The spin of six strongly repelling electrons on a seven-site cluster with 11 bonds

The seven sites have one orbital each, and the 11 bonds are 1–2–3–4–5, 1–3, 1–5, 1–6, 1–7, 2–7, 3–6 and 3–7. The Hamiltonian is H = −t Σ hᵢⱼ + U Σ nᵢ↑nᵢ↓, where hᵢⱼ = Σσ (c†ᵢσ cⱼσ + h.c.) hops along a bond. Here t = −1, so energies are in units of |t|.

This finite Hubbard model holds six electrons, and E(S) is its lowest energy with total spin S. Which spin does the ground state have at large U, and from which U on can that be proved?

Each U that suffices for the proof is rounded up (after a tiny safety margin that can shift even round values), as are bounds marked ≤, and any U up to which a trial state wins is rounded down. Ratios and percentages come from the printed numbers.

The one-electron levels are −2, −1.8434, −1, 0, 0.3068, 1 and 3.5366. The fully polarized state fills the lowest six, for an energy of −3.5366 at any U. There is one hole, and the product of the matrix elements −t is positive around every loop, so Nagaoka's theorem puts that state among the lowest at U = ∞. Let T be the hopping, P project on states with no doubly occupied site, and Q = 1 − P. At U = ∞ only PTP is left.

S | multiplets in P | in Q | lowest of T | lowest of PTP
0 | 35 | 455 | −9.6868 | −3.29925
1 | 63 | 525 | −8.6868 | −3.48108
2 | 35 | 105 | −6.5366 | −3.50445
3 | 7 | 0 | −3.5366 | −3.53663

The septet wins at U = ∞, and since that state feels no repulsion, its energy E* ≈ −3.53663 is an upper bound at every U. For another spin, let γ be the height of PTP above E*, and κ the depth of T below E*, so that Q(H − E*)Q ≥ U − κ. With B = QTP, the Schur complement shows that this spin lies above E* once U > κ + ‖B(PTP − E*)⁻¹B†‖, and more crudely once U > κ + ‖B‖²/γ. For S = 1 the crude value is about 5.1502 + 20.84/0.05555. Keeping all of QHQ gives the exact U at which the spin passes E*. Each value is rounded up and verified (0.3 s in all), and covers every larger U.

S | κ | γ | ‖B‖² | U that suffices: crude | with the resolvent | with all of QHQ
0 | 6.1502 | 0.23738 | 22.84 | 103 | 47.9 | 40.5
1 | 5.1502 | 0.05555 | 20.84 | 381 | 104 | 97.5
2 | 3.0000 | 0.03218 | 16.32 | 511 | 98 | 93.8

So the ground state is a septet for every U ≥ 97.5. The crude test asks for 5.2 times that, and the resolvent for 1.07 times. The limit is set by S = 1, although S = 2 comes closer at U = ∞. Trial states show where full polarization fails. Moving the top electron to the lowest orbital with its spin reversed gains 3.0000, and costs U times the double occupancy Σ⟨nᵢ↑⟩⟨nᵢ↓⟩ = 2×0.742×0.250 + 2×0.560×0.250 ≈ 0.651. A Gutzwiller factor g on the doubly occupied amplitudes trades one for the other.

g | ⟨T⟩ − E* ≤ | double occupancy ≤ | beats E* for U <
1 | −2.9999 | 0.65088 | 4.60
0.7 | −2.8218 | 0.47740 | 5.91
0.5 | −2.3540 | 0.31791 | 7.40
0.3 | −1.4106 | 0.14368 | 9.81
0.2 | −0.7440 | 0.06940 | 10.72
0.1 | 0.0120 | 0.01831 | never

The best state with one reversed spin beats E* up to U = 93.7, and one with S = 1 up to 97.4. The threshold for full polarization therefore lies between 97.4 and 97.5. The table's best Gutzwiller state gets to 11% of the latter. Uncertified values of E(S) − E*, for the spins that depend on U, are:

U | S = 0 | S = 1 | S = 2
2 | −3.745 | −3.146 | −1.918
5 | −1.673 | −1.596 | −1.046
10 | −0.729 | −0.715 | −0.523
20 | −0.246 | −0.245 | −0.229
50 | 0.046 | −0.055 | −0.050
100 | 0.142 | 0.001 | 0.002
200 | 0.190 | 0.029 | 0.017

Other electron numbers N < 7 go the same way.

N | E* | other S | κ | γ | ‖B‖² | U with the resolvent | with all of QHQ
2 | −3.8434 (S = 1) | 0 | 0.1566 | 0.3400 | 15.32 | 4.85 | 0.85
3 | −4.8434 (S = 3/2) | 1/2 | 1.0000 | 0.4261 | 16.41 | 10.1 | 5.74
4 | −5.1570 (S = 1) | 0 | 2.5298 | 0.2596 | 20.29 | 21.8 | 16.4
4 | the same | 2 | −0.3136 | 0.3136 | 0.00 | 0 | 0
5 | −4.7681 (S = 3/2) | 1/2 | 3.9187 | 0.0251 | 20.98 | 382 | 376
5 | the same | 5/2 | −0.2315 | 0.2315 | 0.00 | 0 | 0